Bounds along a uniform stretch of BH₂⁵⁺ (isosceles triangle with apex angle 120°)

Two electrons move in the continuum around fixed nuclei: B and H(2) are each a distance R from H(1), at an angle of 120°. In atomic units Ĥ = h₁ + h₂ + 1/r₁₂ + 8.8867…/R, with h = −∇²/2 − 5/r_B − 1/r_H(1) − 1/r_H(2), and the last term of Ĥ is the Coulomb energy among the centres. The point group is Cs, with B at (0.38, 0, 0)R, H(1) at (−0.57, −0.33, 0)R and H(2) at (−1.32, 0.33, 0)R. Enclose the lowest singlet and triplet at R = 0.6, 1 and 2, and the two-electron levels between those sizes.

Bounds are rounded outwards (lower ones down, upper ones up), with a²L rounded down and the tangents' coefficients up. Gaps come from the printed numbers.

Certified lower bounds on the lowest few levels of h are:

R | 1a′ | 2a′ | 3a′ | 1a″
0.6 | −15.162 | −6.448 | −5.136 | −5.052
1 | −14.096 | −5.531 | −4.555 | −4.512
2 | −13.291 | −4.203 | −3.893 | −3.889

The electrons' repulsion is positive, so filling those levels gives a lower bound, called bare. Bazley's bound restores part of the repulsion, by the Cauchy–Schwarz inequality 1/r₁₂ ≥ (Q r₁₂ Q)⁻¹ on a set Q of orbital pairs. Correlated Gaussians give the upper bound. If that lies below Bazley's bound ρ on the next level of the same symmetry (or a later one, if several are treated together), their residual, weighted by the inverse kinetic energy, gives a third lower bound (Temple and Lehmann). The lowest singlet has no node and so is totally symmetric, while for other spins the lower bounds are taken over every symmetry and Gaussians are tried in the likeliest. The leading configurations' weights are uncertified. These first tables omit the Coulomb energy among the centres, and give in brackets the gap to the upper bound as a share of the trial function's mean electron repulsion W.

R | lowest singlet found | W | bare | Bazley | ρ | best enclosure
0.6 | ¹A′ (1a′)² 98% | 2.812 | −30.324 | −27.551 (6.9%) | −20.212 | [−27.3580724, −27.3579868] (0.0030%)
1 | ¹A′ (1a′)² 98% | 2.809 | −28.192 | −25.425 (7.9%) | −18.507 | [−25.2042936, −25.2042706] (0.00082%)
2 | ¹A′ (1a′)² 98% | 2.814 | −26.582 | −23.807 (7.0%) | −16.529 | [−23.60941727, −23.60940738] (0.00035%)

R | lowest triplet found | W | bare | Bazley | ρ | best enclosure
0.6 | ³A′ 1a′ 2a′ 98% | 1.153 | −21.610 | −20.424 (1.0%) | −19.122 | [−20.413241, −20.412456] (0.068%)
1 | ³A′ 1a′ 2a′ 98% | 0.960 | −19.627 | −18.624 (2.1%) | −17.571 | [−18.604643, −18.603866] (0.081%)
2 | ³A′ 1a′ 2a′ 93%, 1a′ 5a′ 4% | 0.807 | −17.494 | −16.607 (0.91%) | −16.138 | [−16.60078, −16.59964] (0.14%)

R | triplet − singlet with Bazley's bounds | with the best
0.6 | [6.9339868, 7.138544] | [6.9447458, 6.9456164]
1 | [6.5802706, 6.821134] | [6.5996276, 6.6004276]
2 | [7.00240738, 7.20736] | [7.00862738, 7.00977727]

Scaling lengths by R turns R²Ĥ into a kinetic energy plus R times a fixed potential, so for the total energy R²E is concave. At each size a, adding the centres' unrounded energy gives totals L ≤ E ≤ U. Chords of a²L bound R²E from below, and the trial function, of kinetic energy T, gives the tangent a²T + a(U − T)R from above. U is raised by 0.0001, which covers the rounding of T for R ≥ a/2.

a | singlet [L, U] | T | a²L | tangent | halfway to the next size
0.6 | [−12.5469, −12.5466] | 22.0439 | −4.5169 | 7.9359 − 20.7543R | E(0.8) ∈ [−16.3, −13.5]
1 | [−16.3176, −16.3174] | 21.9804 | −16.3176 | 21.9804 − 38.2978R | E(1.5) ∈ [−20.7, −15.7]
2 | [−19.1661, −19.1659] | 22.0276 | −76.6644 | 88.1104 − 82.3870R | —

a | triplet [L, U] | T | a²L | tangent | halfway to the next size
0.6 | [−5.6020, −5.6011] | 16.7650 | −2.0168 | 6.0354 − 13.4196R | E(0.8) ∈ [−9.2, −7.3]
1 | [−9.7179, −9.7170] | 15.2476 | −9.7179 | 15.2476 − 24.9646R | E(1.5) ∈ [−13.0, −9.8]
2 | [−12.1575, −12.1561] | 14.2988 | −48.6300 | 57.1952 − 52.9098R | —